Zero-range trimers of two identical ¹³³Cs bosons and one ⁸⁸Sr atom

Two identical ¹³³Cs bosons and one ⁸⁸Sr atom are at rest in the continuum, with orbital angular momentum L = 0. Units are such that ħ²/2m = 88/133 and 1. The ¹³³Cs–⁸⁸Sr and ¹³³Cs–¹³³Cs pairs have zero-range s-wave forces, which act only while the third particle's wave number q is below Λ = 1. The scattering length is a₁ = −50, −100, −1000, ∞, 1000, 300 or 40 for the first, with a₂ = −50. Enclose the trimers' energies E = −B.

Bounds and ranges are rounded outwards (lower ends down, upper ends up), with λ and each entry of Schur's maximum rounded up. Percentage excesses come from the printed bounds.

Counting levels. Below the dimer threshold, the number of levels under −B equals the number of eigenvalues above 1 of the Skorniakov–Ter-Martirosian kernel K(q, q′) on 0 < q < Λ (Birman–Schwinger). With k = ħ²/2m, a pair ij and its spectator l have kinetic energy κp² + νq², where κ = kᵢ + kⱼ and ν = kₗ + kᵢkⱼ/κ, and d(q) is the pair's inverse scattering amplitude. Passing a particle k from a pair κ to a pair κ′ contributes w/(π sin φ) times the Legendre function Q₀(z) = artanh(1/z), where sin φ = k/√(κκ′) and w counts the exchanges:
¹³³Cs–⁸⁸Sr has κ = 221/133 and ν ≈ 1.060, so d₁(q) = √(0.6378q² + 0.6018B) − 1/a₁;
¹³³Cs–¹³³Cs has κ = 176/133 and ν = 177/133, so d₂(q) = √((177/176)q² + (133/176)B) − 1/a₂;
w = 1 and sin φ ≈ 0.6018 give K₁₁ ≈ 0.5289 Q₀[((221/133)q² + (221/133)q′² + B)/(2qq′)]/√(d₁(q) d₁(q′));
w = √2 and sin φ ≈ 0.4462 give K₁₂ ≈ 1.009 Q₀[((176/133)q² + (221/133)q′² + B)/((176/133)qq′)]/√(d₁(q) d₂(q′)).
K is symmetric, and its other blocks vanish. These decimals are rounded, and everything is calculated from the unrounded κ, ν and sin φ.

Scale invariance. At B = 1/a = 0 and without the cut-off, each block multiplies q^(is − 1/2) by 2w sinh(φs)/[s sin 2φ cosh(πs/2)], with q measured in units of √κ. At s = 0 these form the matrix [1.3436, 1.6380; 1.6380, 0], whose top eigenvalue is at most λ = 2.443. It falls to 1 at s₀ ∈ [1.01567, 1.01568], so when every a is infinite there is an Efimov tower, with energy ratios tending to exp(2π/s₀) ≈ 486.0. Since Q₀ is positive and falls as B grows, Schur's test rules out levels below −B if d(q) ≥ λq√(ν/κ) for all q < Λ. Take a₁ = −50. The worst q is Λ, so B ≤ max of κ(λΛ√(ν/κ) + 1/a)² − νΛ², that is of 5.14 and 6.49.

Sharper tests. A trace of K² or K⁴ below 1 also excludes levels. For two-sided bounds, K is interpolated at n Gauss points on each of about 6 panels (more at shallower depths). Analyticity bounds the error in the Hilbert–Schmidt norm by a δ ∝ 3⁻ⁿ, and no eigenvalue moves by more. For the lowest level:
test | B ≥ | B ≤ | its excess over the best lower bound | time
Schur's test | – | 6.49 | 16263% | <0.01 s
tr K² < 1 | – | 0.0647 | 63% | 0.07 s
tr K⁴ < 1 | – | 0.0418 | 5.4% | 0.08 s
n = 7, δ ≈ 0.059 | 0.017 | 0.058 | 46% | 0.1 s
n = 10, δ ≈ 0.0022 | 0.0391 | 0.0403 | 1.6% | 0.1 s
n = 14, δ ≈ 2.7×10⁻⁵ | 0.039655 | 0.039670 | 0.019% | 0.1 s
n = 19, δ ≈ 1.1×10⁻⁷ | 0.03966241 | 0.03966258 | 0.00043% | 0.2 s
At that level K's largest eigenvalues in size are about 1.000, −0.450, 0.211, −0.091 and 0.044; all but the 1 are slack in the traces. The leading eigenvector is 69% ¹³³Cs–⁸⁸Sr and 31% ¹³³Cs–¹³³Cs. As the depth below threshold shrinks, the three highest eigenvalues rise (uncertified; the trace runs over all, unrounded):
depth | first | second | third | tr K²
4 | 0.0653 | 0.00044 | 4.0×10⁻⁶ | 0.005122
0.4 | 0.4528 | 0.0333 | 0.00276 | 0.2481
0.04 | 0.9983 | 0.2104 | 0.0441 | 1.253
0.004 | 1.341 | 0.4598 | 0.1494 | 2.448
0.0004 | 1.484 | 0.6415 | 0.2661 | 3.248
4×10⁻⁶ | 1.525 | 0.7304 | 0.3586 | 3.657
4×10⁻⁸ | 1.526 | 0.7327 | 0.3627 | 3.674

The spectrum, with n = 19 (14 for the last column) and up to five levels. Depths are measured from the threshold.
a₁ | threshold B | depths of the levels | any other is shallower than
−50 | 0 | [0.03966, 0.03967] | 1×10⁻⁹
−100 | 0 | [0.04342, 0.04343] | 1×10⁻⁹
−1000 | 0 | [0.04696, 0.04697]; [1.352×10⁻⁵, 1.353×10⁻⁵] | 1×10⁻⁹
∞ | 0 | [0.04736, 0.04737]; [2.771×10⁻⁵, 2.772×10⁻⁵] | 1×10⁻⁹
1000 | 1.662×10⁻⁶ | [0.04776, 0.04777]; [4.304×10⁻⁵, 4.305×10⁻⁵]; [4.046×10⁻⁸, 4.047×10⁻⁸] | 1×10⁻⁹
300 | 1.846×10⁻⁵ | [0.04870, 0.04871]; [7.582×10⁻⁵, 7.583×10⁻⁵] | 2×10⁻⁹
40 | 0.001039 | [0.05694, 0.05695]; [0.0001660, 0.0001662] | 1×10⁻⁷
At a₁ = −50, −100 and −1000 the trimer is Borromean, as no pair binds.